The inverse-distance sum at Cl in SCl₂ from density matrices under an energy cap

SCl₂ lies in the yz plane, with z pointing from S along the bisector of its two equal bonds. It has S–Cl = 2.07 Å and ∠ClSCl = 104°. Ĥ is the Coulomb Hamiltonian of 12 electrons (38 more are frozen) in 8 orbitals: 10a₁² 3b₁² 2a₂² 8b₂² 11a₁² 4b₁² of Hartree–Fock (RHF) in cc-pVDZ, and the 2 virtual combinations closest to the STO-3G space. Its rounded integrals define a finite-basis problem, not the continuum one. Energies are in mEh, with totals counted from E(RHF) = −1316.505 Eh. The Fock levels are 10a₁ −568 (65% on Cl), 3b₁ −559 (64% on Cl), 2a₂ −497 (100% on Cl), 8b₂ −477 (100% on Cl), 11a₁ −476 (78% on Cl), 4b₁ −386 (63% on S), 12a₁ 112 (55% on S) and 9b₂ 144 (63% on S). Percentages are uncertified weights of orbitals on sets of like atoms and, below, of vectors in excitations i → a of the RHF determinant (only the largest are listed).

ψ is the lowest of 96 ¹A₁ states (in C₂v), and A is the inverse-distance sum at Cl, Σ1/r over the active electrons, with r measured from the Cl nucleus, averaged over the 2 such atoms (in a₀⁻¹). Operators are projected on these states. Enclose ⟨A⟩ in ψ by semidefinite programs over the 319 elements of the one- and two-electron density matrices, given the electron number N, the spin S and an upper bound U on the energy. Bounds are rounded outwards. Widths are taken from the printed bounds; other table entries, intermediate steps and diagnostics use unrounded values.

The one-electron matrix of A has the rounded eigenvalues 0.2404, 0.2571, 0.3587, 0.4373, 0.4441, 0.4448, 0.4524, 0.4676. Filling the unrounded ones from either end with 6 pairs gives A₋ = 4.364 ≤ A ≤ A₊ = 5.21. Shell by shell, RHF gives 2×0.3702 (10a₁) + 2×0.3655 (3b₁) + 2×0.4441 (2a₂) + 2×0.4514 (8b₂) + 2×0.3962 (11a₁) + 2×0.3197 (4b₁) ≈ 4.694. Every state has ⟨O†O⟩ ≥ 0 for O ~ aa (D), a†a† (Q) and a†a (G), and ⟨O†O + OO†⟩ ≥ 0 for aaa (T1) and a†aa (T2). For O ~ a†a that keep its spin and spatial symmetry, the eigenstate ψ also obeys 5 Brillouin equations ⟨[Ĥ, O]⟩ = 0 (B) and, being the lowest, stability, ⟨[O†, [Ĥ, O]]⟩ ≥ 0 (St). So ⟨A⟩ lies between the extremes of A over all density matrices that pass these tests and have ⟨Ĥ⟩ ≤ U; no gap is needed. With U = −14.26, from full CI, verified dual solutions give these intervals, whose widths are in units of 0.00377, the distance from RHF's 4.69434 to the uncertified true 4.69811:
conditions | largest block | seconds | energy ≥ | ⟨A⟩ | width
D and occupations ≤ 2 | 13 | 0.32 | −6502 | [4.364, 5.210] | 220
DQ | 13 | 0.62 | −27 | [4.657, 4.742] | 23
DQG | 18 | 1.3 | −15.16 | [4.686, 4.710] | 6.4
DQG + B | 18 | 1.1 | −15.16 | [4.6956, 4.7001] | 1.2
DQG + T1 + T2 | 132 | 27 | −14.277 | [4.6965, 4.6997] | 0.85
DQG + T1 + T2 + B | 132 | 27 | −14.277 | [4.69785, 4.69839] | 0.14

B removes 81% of the DQG width. It cannot raise the energy bound, since the relaxed set is closed under orbital rotations. T1 and T2 take the distance from that bound to U from 0.9 to 0.017, for which a square-root law predicts a width of 0.024×√(0.017/0.9) ≈ 0.0033; it is 0.0032. Keeping occupations between 0 and 2, DQG + B gives [4.6951, 4.7014] without D, [4.689, 4.714] without Q and [4.687, 4.712] without G.

On states of this N and S, with the squares O†O sorted by O's spin, the DQG certificates read, with rounded multipliers, A − 4.686 ⪰ 0.00649(U − Ĥ) + squares, whose mean in ψ includes 51% from singlet G, 26% from triplet G and 10% from singlet Q; and 4.710 − A ⪰ 0.00669(U − Ĥ) + squares, whose mean in ψ includes 54% from singlet G, 21% from triplet G and 12% from singlet Q. DQG's extreme one-electron density matrices (uncertified) differ most in:
element | of A | at the minimum | in ψ | at the maximum
10a₁–12a₁ | 0.0799 | −0.054 | −0.009 | 0.029
11a₁–12a₁ | 0.0598 | −0.006 | 0.031 | 0.073
8b₂–9b₂ | 0.0095 | 0.002 | 0.011 | 0.022
11a₁ | 0.3962 | 1.988 | 1.987 | 1.983
The minimum has |⟨[Ĥ, O]⟩| = 48 for the rotation of 10a₁ into 12a₁, and a violated doublet T2 condition, led by a†(12a₁) a(9b₂) a(9b₂). The maximum has |⟨[Ĥ, O]⟩| = 48 for the rotation of 10a₁ into 12a₁, and a violated doublet T2 condition, led by a†(9b₂) a(12a₁) a(9b₂).

Looser caps give these intervals, beside the extremes over genuine states under the same cap:
cap U | all ¹A₁ states (uncertified) | DQG | DQG + B | DQG + B + St
none | – | [4.364, 5.210] | [4.412, 5.094] | [4.483, 4.934]
0 (RHF) | [4.653, 4.746] | [4.650, 4.748] | [4.689, 4.712] | [4.689, 4.712]
−14.1 (CISD) | [4.693, 4.703] | [4.685, 4.711] | [4.6954, 4.7004] | [4.6954, 4.7004]
−14.26 (full CI) | [4.6973, 4.6990] | [4.686, 4.710] | [4.6956, 4.7001] | [4.6956, 4.7001]

Under the RHF and CISD caps, DQG + B gives a narrower interval than perfect knowledge of which density matrices belong to states would. With no cap, B and St leave 53% of DQG's interval, and B alone 81%. The RHF value, 4.694335, is first excluded by DQG + B, and DQG + T1 + T2 + B proves that correlation in this space raises ⟨A⟩ by 0.00351 to 0.00406 a₀⁻¹.